Two strictly correlated electrons in a double dot

In continuous three-dimensional space, the density ρ is a sum of normalized Gaussians ∝ exp(−a|r − R|²) with centres R on the z axis: weight 1 with a = 1 at z = 0 and weight 1 with a = 4 at z = 4. At distance d the two electrons repel with 1/d. V is the least mean repulsion of any plan, a joint distribution of their positions with density ρ.

Bounds on V are rounded outwards (lower ones down, upper ones up). Percentages come from the printed numbers.

Let s be the distance from the z axis. Each electron has ⟨z⟩ = 2, a variance of 4.31 in z, and ⟨s²⟩ = 0.625. The mean d² is at most about 4(4.31 + 0.625), which would need a fixed centre of mass. As 1/d is falling and convex in d², V ≥ 0.2250, which misses by 4.4% of V (in percentages, the best upper bound below stands for V). Independent electrons would repel by 0.723 (uncertified).

Putting them on opposite sides of the axis keeps ρ and maximizes d² = (z − z′)² + (s + s′)², which leaves a transport problem in the half-plane of (z, s). On a mesh, a plan that pairs cells gives an upper bound. A bilinear Kantorovich potential with u(r) + u(r′) ≤ 1/d everywhere gives V ≥ ∫ρu. Both allow for the curvature of 1/d, at most 2/d³, inside the cells, and for the density beyond the mesh.
cells | V ≥ | V ≤ | gap/V | time
18×6 | 0.2241 | 0.2366 | 5.3% | 0.2 s
30×10 | 0.23284 | 0.23580 | 1.3% | 0.4 s
48×16 | 0.23468 | 0.23550 | 0.35% | 2 s
72×24 | 0.23506 | 0.23540 | 0.14% | 10 s
108×36 | 0.235188 | 0.235350 | 0.069% | 110 s

Moving the dots, with their shapes fixed (72×24 cells):
centres | V ≥ | V ≤
0, 1 | 0.5266 | 0.5288
0, 2 | 0.3981 | 0.3994
0, 6 | 0.1620 | 0.1623

The rest is uncertified, from the finest mesh. For an electron at a given z, the table has the density per unit length, the mean number to its left, its partner's mean position and distance, u on and off the axis, and half the Hartree potential on the axis, which an independent partner would give. Only the potentials' slopes are comparable.
z | per length | number to the left | partner's z | distance | u, s = 0 | u, s = 0.7 | ½v_H
−1 | 0.21 | 0.08 | 3.6 | 4.8 | 0.004 | 0.001 | 0.52
−0.5 | 0.44 | 0.24 | 3.8 | 4.5 | 0.028 | 0.024 | 0.63
0 | 0.56 | 0.50 | 4.0 | 4.3 | 0.054 | 0.049 | 0.69
0.5 | 0.44 | 0.76 | 4.2 | 4.0 | 0.084 | 0.078 | 0.66
1 | 0.21 | 0.92 | 4.4 | 3.8 | 0.118 | 0.109 | 0.59
1.5 | 0.06 | 0.98 | 4.5 | 3.6 | 0.156 | 0.144 | 0.52
2 | 0.01 | 1.00 | 4.6 | 3.3 | 0.198 | 0.182 | 0.50
2.5 | 0.001 | 1.00 | 3.3 | 3.5 | 0.236 | 0.220 | 0.53
3 | 0.02 | 1.00 | −1.3 | 5.1 | 0.236 | 0.225 | 0.66
3.5 | 0.42 | 1.08 | −0.8 | 4.7 | 0.217 | 0.208 | 0.99
4 | 1.13 | 1.50 | −0.02 | 4.3 | 0.194 | 0.185 | 1.25
4.5 | 0.42 | 1.92 | 0.8 | 3.8 | 0.166 | 0.156 | 0.95

The plan has a correlation coefficient of −0.88 along the axis and −0.76 across it. Its mean d² is 18.424, against the limit of 19.7, and d has mean 4.2783 and spread 0.35. With 0.998 electrons below z = 2, both lie on one side of it with probability 0.002; the least possible is 0.002, and independence gives 0.50.